An organic radical with 4 nuclei, in a field

An electron spin 1/2 has H = 50 Sᶻ + Σ A S·I (model values, MHz) with 3 × ¹H (I = 1/2, A = 60) and 1 × ²H (I = 1, A = 5). Bound the lowest energy E at M = Sᶻ + Σ Iᶻ = 0 and 1.

Bounds are rounded outwards (lower ones down, upper ones up), and the pieces' minima and the coefficients in Hψ/ψ are rounded down. Gains and percentages come from the printed bounds.

A star of bonds has no sign problem, so by Perron–Frobenius each group's total spin K is maximal in the lowest state, K = (3/2, 1). Give each a piece A S·K + βSᶻ − μm, with m = Sᶻ + Kᶻ. These sum to H − μM if Σβ = 50 + μ, and then E ≥ μM + the sum of their minima. Their lower Breit–Rabi levels are −A/4 − μm − ½√(A²(K+½)² + 2Aβm + β²), or AK/2 ± β/2 − μm in the stretched states m = ±(K+½). With μ = 0, β = (45, 5) gives E ≥ −88.867 − 6.404 = −95.271 at every M.

Barta's bound is E ≥ min Hψ/ψ for any ψ > 0, with the off-diagonal elements made negative. View a group as 2K qubits with n up, and take ψ = Π zⁿ. To the diagonal energy, flip-flops add −Σ|A|z(2K − n)/2 with the electron up, and −Σ|A|n/(2z) with it down.

M = 0. The basis state Sᶻ = −1/2, Kᶻ = (3/2, −1) gives E ≤ −(50 + 60×3/2 − 5×1)/2 = −67.5. With μ = −9 the minima are:
  A = 60, β = 43, at m = 1: −15 + 9 − ½√(120² + 5160 + 43²) ≥ −79.160
  A = 5, β = −2, at m = −3/2 (stretched): 2.5 + 1 − 13.5 ≥ −10.000
So E ≥ −79.160 − 10.000 = −89.16. With z = (1.3, 1), Hψ/ψ is at least:
  electron up, Σn = 2: −144.5 + 69n₁ + 5n₂, least at (0, 2): −134.5
  electron down, Σn = 3: 22.5 − 53.077n₁ − 5n₂, least at (3, 0): −136.731
So E ≥ −136.731 by Barta. Diagonalizing 6 states certifies [−89.0116, −89.0115], with ⟨Kᶻ⟩ ≈ (1.34, −0.98).

M = 1. The basis state Sᶻ = −1/2, Kᶻ = (3/2, 0) gives E ≤ −(50 + 60×3/2)/2 = −70. With μ = −2 the minima are:
  A = 60, β = 39, at m = 1: −15 + 2 − ½√(120² + 4680 + 39²) ≥ −84.766
  A = 5, β = 9, at m = −1/2: −1.25 − 1 − ½√(7.5² − 45 + 9²) ≥ −7.053
So E ≥ −84.766 − 7.053 − 2 = −93.819. With z = (2.1, 36), Hψ/ψ is at least:
  electron up, Σn = 3: −391.5 + 93n₁ + 92.5n₂, least at (1, 2): −113.5
  electron down, Σn = 4: 22.5 − 44.286n₁ − 2.57n₂, least at (3, 1): −112.928
So E ≥ −113.5 by Barta. Diagonalizing 5 states certifies [−90.8587, −90.8586], with ⟨Kᶻ⟩ ≈ (1.35, 0.01).

Each bound's distance from the upper end of E's enclosure, relative to that end's gain below the basis state. The last two bounds optimize a log ψ that is quadratic in the n's:
M | gain | pieces | Barta | quadratic, lower | quadratic, upper
0 | 21.5115 | 0.69% | 222% | −89.0120 (<0.01%) | −89.0114 (<0.01%)
1 | 20.8586 | 14% | 109% | −90.8587 (<0.01%) | −90.8586 (<0.01%)